Lowest level of a polyomino of 19 squares with hard, free and attractive walls

· · A B · ·
· C D E F G
· · H I · ·
· J K L · ·
M N O P Q ·
R · S · · ·

In the union of these 19 unit squares, a particle has the energy ∫|∇ψ|² + ∮αψ², so that ∂ψ/∂n + αψ = 0 on the boundary. Here α = −2 along the top of M and the right of IL; α = 0 (free, or Neumann) along the left of J, the top of AB and the top of Q; and α = ∞ (hard, ψ = 0) on every other wall. Bound the lowest eigenvalue λ, in the continuum, and decide its sign. Then bound the probabilities of some well-occupied squares.

Bounds, including those on probabilities, are rounded outwards (lower ones down, upper ones up). Gaps and the probabilities' ranges come from the printed numbers.

Along a straight run of squares, the energy per unit probability is at least the lowest level of an interval with the same length and end coefficients.

direction | runs | length | α at the ends | level ≥
along x | AB | 2 | ∞, ∞ | 2.467
along x | CDEFG, MNOPQ | 5 | ∞, ∞ | 0.394
along x | HI | 2 | −2, ∞ | −3.995
along x | JKL | 3 | −2, 0 | −4.001
along x | R, S | 1 | ∞, ∞ | 9.869
along y | ADHKOS | 6 | 0, ∞ | 0.068
along y | BEILP | 5 | 0, ∞ | 0.098
along y | C, F, G | 1 | ∞, ∞ | 9.869
along y | JN | 2 | ∞, ∞ | 2.467
along y | MR | 2 | −2, ∞ | −3.995
along y | Q | 1 | 0, ∞ | 2.467

No square's two runs are cheaper than K's, so slicing gives λ ≥ −3.933.

From above, try a piecewise bilinear ψ with these corner values:

 ·  ·  0  0  0  ·  ·
 ·  0  0  0  0  0  0
 ·  0  0  2  0  0  0
 ·  0  0  2 17  ·  ·
 0  0  0  2  5  0  ·
 0  0  0  0  0  0  ·
 0  0  0  0  ·  ·  ·

Summed over A to S, ∫|∇ψ|² = (0 + 0 + 0 + 16 + 16 + 0 + 0 + 24 + 976 + 0 + 24 + 846 + 0 + 0 + 16 + 96 + 100 + 0 + 0)/6 = 1057/3 and ∫ψ² = (0 + 0 + 0 + 16 + 16 + 0 + 0 + 48 + 1408 + 0 + 48 + 1908 + 0 + 0 + 16 + 156 + 100 + 0 + 0)/36 = 929/9. The integral of ψ² is 688/3 where α = −2. So λ ≤ −957/929 ≤ −1.030.

Hersch's method gives each shared edge its own number p, and adds p∫ψ² over that edge to the energy on one side and −p∫ψ² on the other, which changes nothing in total. Each square then separates into intervals with these Robin coefficients at their ends (α at walls), and λ is at least the lowest square's level. The table gives each interval's two coefficients and its ground state, with rounded constants and coordinates measured within the square, and adds up the exact levels, each rounded down.

square | x ends: ground state | y ends: ground state | level ≥
A | (∞, 0): sin(πx/2) | (−2.2, 0): cosh(2.25(1−y)) | 2.467 − 5.061 = −2.594
B | (0, ∞): cos(πx/2) | (−2.2, 0): cosh(2.25(1−y)) | 2.467 − 5.061 = −2.594
C | (∞, −3.5): sinh(3.49x) | (∞, ∞): sin(πy) | −12.205 + 9.869 = −2.336
D | (3.5, −1.8): sinh(1.77x + 0.56) | (−0.3, 2.2): sin(0.862(1−y) + 0.37) | −3.118 + 0.743 = −2.375
E | (1.8, 3.5): sin(1.85(1−x) + 0.49) | (−2.4, 2.2): cosh(2.40(1−y) + 1.6) | 3.438 − 5.769 = −2.331
F | (−3.5, 3.5): exp(−3.5x) | (∞, ∞): sin(πy) | −12.250 + 9.869 = −2.381
G | (−3.5, ∞): sinh(3.49(1−x)) | (∞, ∞): sin(πy) | −12.205 + 9.869 = −2.336
H | (∞, −1.8): sinh(1.68x) | (−0.1, 0.3): cos(0.399y + 0.25) | −2.819 + 0.159 = −2.660
I | (1.8, −2): cosh(2.00x + 1.5) | (0, 2.4): cos(1.13y) | −4.016 + 1.278 = −2.738
J | (0, −2.4): cosh(2.44x) | (0.6, ∞): sin(1.88(1−y)) | −5.939 + 3.533 = −2.406
K | (2.4, −1.8): sinh(1.79x + 0.96) | (0.5, 0.1): cos(0.734y − 0.60) | −3.187 + 0.538 = −2.649
L | (1.8, −2): cosh(2.00x + 1.5) | (2.4, 0): cos(1.13(1−y)) | −4.016 + 1.278 = −2.738
M | (∞, −0.5): sin(1.17x) | (3.5, −2): sinh(1.98y + 0.64) | 1.358 − 3.917 = −2.559
N | (0.5, −1.9): cosh(1.95x + 0.26) | (∞, −0.6): sin(1.05y) | −3.789 + 1.108 = −2.681
O | (1.9, −1.8): sinh(1.80x + 1.8) | (3.5, −0.5): sin(0.782y + 0.22) | −3.231 + 0.611 = −2.620
P | (1.8, 2.3): cos(1.73x − 0.81) | (∞, −2.4): sinh(2.36y) | 2.995 − 5.558 = −2.563
Q | (−2.3, ∞): sinh(2.25(1−x)) | (∞, 0): sin(πy/2) | −5.060 + 2.467 = −2.593
R | (∞, ∞): sin(πx) | (∞, −3.5): sinh(3.49y) | 9.869 − 12.205 = −2.336
S | (∞, ∞): sin(πx) | (∞, −3.5): sinh(3.49y) | 9.869 − 12.205 = −2.336

Hence λ ≥ −2.738, set by I and L. Subdividing tightens this. Each row below uses the optimal p on its grid for the lower bound, and Rayleigh–Ritz with piecewise biquadratic functions for the upper one. The best trial state's kinetic energy is 4.96. Graded parts grow as 1:3:5:… from both ends.

parts per side | numbers p | functions | lower | upper | gap/kinetic energy | time
1 | 23 | 58 | −2.719 | −2.178 | 11% | 8 ms
2 equal | 122 | 270 | −2.622 | −2.321 | 6.1% | 20 ms
4 graded | 548 | 1150 | −2.511 | −2.389 | 2.5% | 60 ms
8 graded | 2312 | 4734 | −2.462 | −2.411 | 1.0% | 0.2 s
16 graded | 9488 | 19198 | −2.440 | −2.419 | 0.42% | 0.8 s

The attraction pulls λ below zero, which the bilinear trial state is the first to prove.

Add a potential ±v where the ground state has probability P. As a trial state it gives λ(±v) ≤ λ ± vP, so with λ ≤ −2.419, Hersch's lower bounds on λ(+v) and λ(−v) confine P.

place | v | λ(+v) ≥ | λ(−v) ≥ | proved range of P | best trial state
L | 1 | −1.984 | −2.980 | 43.5% to 56.1% | 50.5%
I | 1 | −2.045 | −2.924 | 37.4% to 50.5% | 43.3%